Three qubits on a chain with XX coupling, and one mode with transverse coupling

With Pauli matrices X, Y, Z and an untruncated oscillator a, in units of a's quantum,
H = 0.5(Z₁ + Z₂ + Z₃) + 0.25(X₁X₂ + X₂X₃) + a†a + 0.6(X₁ + X₂ + X₃)(a + a†).
Bound the ground energy E from below, by sums of squares and by constraints on the ground state's moments.

Bounds are rounded outwards (lower ones down, upper ones up). Gaps and percentages come from the printed numbers, unless stated otherwise.

H is real and commutes with Z₁Z₂Z₃(−1)^(a†a) and the relabelling (3 → 1, 1 → 3). A Ritz state with up to 20 quanta gives E ≤ −2.97198, which is S ≈ 1.41 below the uncoupled level at −1.562. Dropping the square A†A with A = 0.6(X₁ + X₂ + X₃) + a leaves −1.08 + 0.5(Z₁ + Z₂ + Z₃) − 0.47(X₁X₂ + X₂X₃) − 0.72X₁X₃, so E ≥ −3.1947, a gap of 0.16 S.

Any other squares A†A may be dropped too, if what remains acts on the qubits alone. Letting A combine a, a† and qubit operators of the same symmetry gives −3.0053, closing 85% of that gap. Further terms in A, the best pair first, with the runners-up in brackets:
X₁X₃a and X₁X₃a†: −2.9785, 97% closed (in their place, the pair with Z₁Z₃a would reach about −2.9937 and that with Z₂a −2.9966).
(X₁X₂a + X₂X₃a) and (X₁X₂a† + X₂X₃a†): −2.9772, 98% closed (in their place, the pair with Z₂a would reach about −2.9775 and that with X₁Z₂X₃a −2.9775).
Z₂a and Z₂a†: −2.9753, 99% closed (in their place, the pair with X₁Z₂X₃a would reach about −2.9753 and that with Y₁Z₂Y₃a −2.9759).

Pruned and rounded, such a certificate is H = R + Σ Qᵢⱼvᵢ†vⱼ, with Q positive semidefinite and given by its lower triangle:
v = (X₁ + X₃, i(Y₁ + Y₃), X₂, iY₂, X₁Z₂ + Z₂X₃, X₁Z₃ + Z₁X₃, Y₁X₂Y₃, a, a†),
Q = [0.379; −0.119, 0.108; 0.37, −0.1, 0.367; −0.128, 0.115, −0.108, 0.125; 0.017, −0.039, 0.009, −0.042, 0.018; 0.041, −0.093, 0.022, −0.1, 0.04, 0.098; 0.022, −0.05, 0.012, −0.054, 0.022, 0.052, 0.029; 0.548, −0.066, 0.56, −0.071, −0.026, −0.063, −0.034, 0.956; 0.052, −0.066, 0.04, −0.071, 0.026, 0.063, 0.034, 0, 0.044].
Expanding reproduces H's terms with oscillators, here up to adjoints and relabelling:
X₁a: 0.548 + 0.052 = 0.6
X₂a: 0.56 + 0.04 = 0.6
a†a: 0.956 + 0.044 = 1
iY₁a: 0.066 − 0.066 = 0
iY₂a: 0.071 − 0.071 = 0
X₁Z₂a: −0.026 + 0.026 = 0
X₁Z₃a: −0.063 + 0.063 = 0
Y₁X₂Y₃a: −0.034 + 0.034 = 0
What remains is R = −1.771 + 0.18(Z₁ + Z₃) + 0.216Z₂ − 0.406(X₁X₂ + X₂X₃) − 0.23(Y₁Y₂ + Y₂Y₃) − 0.158(Z₁Z₂ + Z₂Z₃) − 0.422X₁X₃ − 0.436Y₁Y₃ − 0.372Z₁Z₃ − 0.148(X₁X₂Z₃ + Z₁X₂X₃) − 0.068X₁Z₂X₃ + 0.044(Y₁Y₂Z₃ + Z₁Y₂Y₃) − 0.108Y₁Z₂Y₃, whose lowest eigenvalue gives E ≥ −3.037. This short version closes 71% of the first gap.

Allowing every A that is linear in the oscillator is the same as minimizing ⟨H⟩ over moments of degree 2 with all ⟨A†A⟩ ≥ 0, and gives −2.9736. An eigenstate also has ⟨[H, O]⟩ = 0, which that optimum violates. Of the most violated cases, these four gain most, with shares from unrounded bounds:
[H, Z₁X₂a] = −0.6Z₁ − 0.6iY₁X₂ − 0.6Z₁X₂X₃ − 0.5iY₁a − Z₁X₂a + iZ₁Y₂a − 1.2i(Y₁X₂a² + Y₁X₂a†a) has the mean 0.0090. Imposed alone, it closes 2.5% of what is left.
[H, X₁X₂a²] = −1.2(X₁a + X₂a) − 1.2X₁X₂X₃a − 2X₁X₂a² + i(X₁Y₂a² + Y₁X₂a²) has the mean −0.025. Imposed alone, it closes 2.2% of what is left.
[H, X₁Z₂a] = −0.6Z₂ − 0.6iX₁Y₂ − 0.6X₁Z₂X₃ − 0.5iY₂a − X₁Z₂a + iY₁Z₂a − 0.5iX₁Y₂X₃a − 1.2i(X₁Y₂a² + X₁Y₂a†a) has the mean 0.011. Imposed alone, it closes 2.2% of what is left.
[H, X₁Z₃a] = −0.6Z₃ − 0.6iX₁Y₃ − 0.6X₁X₂Z₃ − X₁Z₃a + iY₁Z₃a − 0.5iX₁X₂Y₃a − 1.2i(X₁Y₃a² + X₁Y₃a†a) has the mean 0.0084. Imposed alone, it closes 2.0% of what is left.
A ground state has ⟨O†[H, O]⟩ ≥ 0 as well, since O cannot lower its energy. One case limits the fourth moment:
O = a²: ⟨1.2(X₁a†²a + X₂a†²a + X₃a†²a) + 2a†²a²⟩ ≤ 0.

In the table O runs over the products whose commutator fits the degree, and ⟨Oᵢ†[H, Oⱼ]⟩ is a positive matrix. A row keeps the bound from a subset of its constraints if that came out higher.
constraints | moments | lower bound | gap/S | time
degree 2: squares | 67 | −2.9736 | 0.0011 | 20 ms
and [H, O] | 67 | −2.97243 | 3.2e-4 | 20 ms
and O†[H, O] | 67 | −2.97243* | 3.2e-4 | 0.1 s
degree 4: squares alone | 161 | −2.9736 | 0.0011 | 0.1 s
and O†[H, O] for O = a² | 161 | −2.97290 | 6.5e-4 | 70 ms
and [H, O] | 161 | −2.97216 | 1.3e-4 | 90 ms
and O†[H, O] | 161 | −2.97216* | 1.3e-4 | 2 s
*Proved, but the solver was too inaccurate to tell whether these constraints give more.
Squares of degree 4 alone gain nothing, as their quartic terms cannot cancel. The solver's residuals are bounded with the ground state's ‖aᵏψ‖ ≤ 1.8ᵏ, which follows from taking those powers for O.

With ⟨H⟩ held below the Ritz bound, the sixth row encloses these moments of the equal mixture of ground states:
moment | first row's optimum (uncertified) | proved
⟨Z₁⟩ | −0.300 | [−0.300, −0.296]
⟨Z₂⟩ | −0.347 | [−0.347, −0.344]
⟨X₁X₂⟩ | 0.883 | [0.881, 0.884]
⟨X₁a⟩ | −1.624 | [−1.626, −1.620]
⟨X₂a⟩ | −1.600 | [−1.602, −1.596]
⟨a²⟩ | 2.909 | [2.902, 2.912]
⟨a†a⟩ | 2.876 | [2.86, 2.88]